Lowest level of a polyomino of 19 squares with repulsive, free and hard walls

· · · A · · ·
· · B C D · ·
· E F G H I J
K L M · · · N
O P Q · · · ·
· R S · · · ·

In the union of these 19 unit squares, a particle has the energy ∫|∇ψ|² + ∮αψ², so that ∂ψ/∂n + αψ = 0 on the boundary. Here α = ∞ (hard, ψ = 0) along the top of K; α = 0 (free, or Neumann) along the left of E and the right of MQS; and α = 0.5 on every other wall. Bound the lowest eigenvalue λ, in the continuum. How does λ respond to a change of one wall?

Bounds are rounded outwards (lower ones down, upper ones up). Gaps come from the printed bounds.

Along a straight run of squares, the energy per unit probability is at least the lowest level of an interval with the same length and end coefficients.

direction | runs | length | α at the ends | level ≥
along x | A, N | 1 | 0.5, 0.5 | 0.921
along x | BCD | 3 | 0.5, 0.5 | 0.264
along x | EFGHIJ | 6 | 0, 0.5 | 0.039
along x | KLM, OPQ | 3 | 0, 0.5 | 0.108
along x | RS | 2 | 0, 0.5 | 0.185
along y | ACG | 3 | 0.5, 0.5 | 0.264
along y | BFMQS | 5 | 0.5, 0.5 | 0.138
along y | DH, JN | 2 | 0.5, 0.5 | 0.426
along y | ELPR | 4 | 0.5, 0.5 | 0.185
along y | I | 1 | 0.5, 0.5 | 0.921
along y | KO | 2 | 0.5, ∞ | 1.028

No square's two runs are cheaper than F's, so slicing gives λ ≥ 0.177.

From above, try a piecewise bilinear ψ with these corner values:

 ·  ·  ·  3  3  ·  ·  ·
 ·  ·  5  6  6  4  ·  ·
 ·  6  7  9  8  5  2  1
 0  0 11 11  6  4  2  1
 5  9 14 17  ·  ·  1  1
 5 10 15 17  ·  ·  ·  ·
 ·  8 12 13  ·  ·  ·  ·

Summed over A to S, ∫|∇ψ|² = (54 + 52 + 40 + 52 + 322 + 64 + 70 + 52 + 40 + 6 + 334 + 636 + 144 + 4 + 124 + 156 + 40 + 160 + 88)/6 = 1219/3 and ∫ψ² = (756 + 1666 + 1912 + 1216 + 1432 + 3280 + 2632 + 1216 + 400 + 84 + 604 + 2910 + 6390 + 58 + 1954 + 5262 + 8950 + 4636 + 7354)/36 = 13178/9. The integral of ψ² is 766 where α = 0.5. So λ ≤ 3552/6589 ≤ 0.5391.

Hersch's method gives each shared edge its own number p, and adds p∫ψ² over that edge to the energy on one side and −p∫ψ² on the other, which changes nothing in total. Each square then separates into intervals with these Robin coefficients at their ends (α at walls), and λ is at least the lowest square's level. The table gives each interval's two coefficients and its ground state, with rounded constants and coordinates measured within the square, and adds up the exact levels, each rounded down.

square | x ends: ground state | y ends: ground state | level ≥
A | (0.5, 0.5): cos(0.960x − 0.48) | (−0.65, 0.5): cosh(0.707(1−y) + 0.88) | 0.921 − 0.500 = 0.421
B | (0.5, 0.13): cos(0.755x − 0.58) | (−0.44, 0.5): sinh(0.396(1−y) + 1.1) | 0.570 − 0.157 = 0.413
C | (−0.13, 0.34): cos(0.394x + 0.32) | (−0.21, 0.65): cos(0.514y + 0.39) | 0.154 + 0.264 = 0.418
D | (−0.34, 0.5): sinh(0.0974(1−x) + 0.20) | (0, 0.5): cos(0.653y) | −0.010 + 0.426 = 0.416
E | (0, −0.07): cosh(0.268x) | (0.06, 0.5): cos(0.703y − 0.085) | −0.072 + 0.494 = 0.422
F | (0.07, 0.46): cos(0.690x − 0.10) | (−0.35, 0.44): sinh(0.249(1−y) + 0.64) | 0.475 − 0.063 = 0.412
G | (−0.46, 0.42): cosh(0.486(1−x) + 1.3) | (0.5, 0.21): cos(0.808y − 0.55) | −0.237 + 0.653 = 0.416
H | (−0.42, 0.71): sinh(0.0865(1−x) + 0.12) | (0.5, 0): cos(0.653(1−y)) | −0.008 + 0.426 = 0.418
I | (−0.71, 0.72): sinh(0.707(1−x) + 2.3) | (0.5, 0.5): cos(0.960y − 0.48) | −0.500 + 0.921 = 0.421
J | (−0.72, 0.5): cosh(0.790(1−x) + 0.75) | (0.65, 0.5): cos(1.02y − 0.57) | −0.624 + 1.043 = 0.419
K | (0.5, −1.14): cosh(1.23x + 0.43) | (−0.26, ∞): sin(1.39(1−y)) | −1.503 + 1.918 = 0.415
L | (1.14, −0.15): cos(0.781x − 0.97) | (−0.13, −0.06): cosh(0.441(1−y) − 0.14) | 0.609 − 0.195 = 0.414
M | (0.15, 0): cos(0.378(1−x)) | (−0.03, 0.35): cos(0.528y + 0.057) | 0.142 + 0.279 = 0.421
N | (0.5, 0.5): cos(0.960x − 0.48) | (0.5, −0.65): cosh(0.707y + 0.88) | 0.921 − 0.500 = 0.421
O | (0.5, −0.52): cosh(0.531x + 1.8) | (0.5, 0.26): cos(0.838y − 0.54) | −0.282 + 0.702 = 0.420
P | (0.52, −0.24): cos(0.377x − 0.94) | (0.15, 0.13): cos(0.523y − 0.28) | 0.141 + 0.273 = 0.414
Q | (0.24, 0): cos(0.471(1−x)) | (0.17, 0.03): cos(0.438y − 0.37) | 0.221 + 0.192 = 0.413
R | (0.5, −0.21): cos(0.411x − 0.88) | (0.5, −0.15): cos(0.496y − 0.79) | 0.168 + 0.245 = 0.413
S | (0.21, 0): cos(0.443(1−x)) | (0.5, −0.17): cos(0.469y − 0.82) | 0.196 + 0.220 = 0.416

Hence λ ≥ 0.412, set by F. Subdividing tightens this. Each row below uses the optimal p on its grid for the lower bound, and Rayleigh–Ritz with piecewise biquadratic functions for the upper one. Graded parts grow as 1:3:5:… from both ends.

parts per side | numbers p | functions | lower | upper | gap/upper | time
1 | 24 | 102 | 0.417 | 0.487 | 14% | 8 ms
2 equal | 124 | 356 | 0.433 | 0.478 | 9.4% | 20 ms
4 graded | 552 | 1320 | 0.449 | 0.470 | 4.5% | 70 ms
8 graded | 2320 | 5072 | 0.4574 | 0.4657 | 1.8% | 0.2 s
16 graded | 9504 | 19872 | 0.4610 | 0.4644 | 0.73% | 1.0 s

With a single wall changed, the same two methods give these enclosures of λ, for seven of the 20 walls.

wall | α | lower | upper
top of K | ∞ → 0 | 0.3369 | 0.3371
left of E | 0 → ∞ | 0.5163 | 0.5169
right of MQS | 0 → ∞ | 0.7782 | 0.7873
bottom of O | 0.5 → 0 | 0.4382 | 0.4431
top of IJ | 0.5 → 0 | 0.4534 | 0.4582
bottom of GHI | 0.5 → 0 | 0.4050 | 0.4091
top of B | 0.5 → 0 | 0.4437 | 0.4487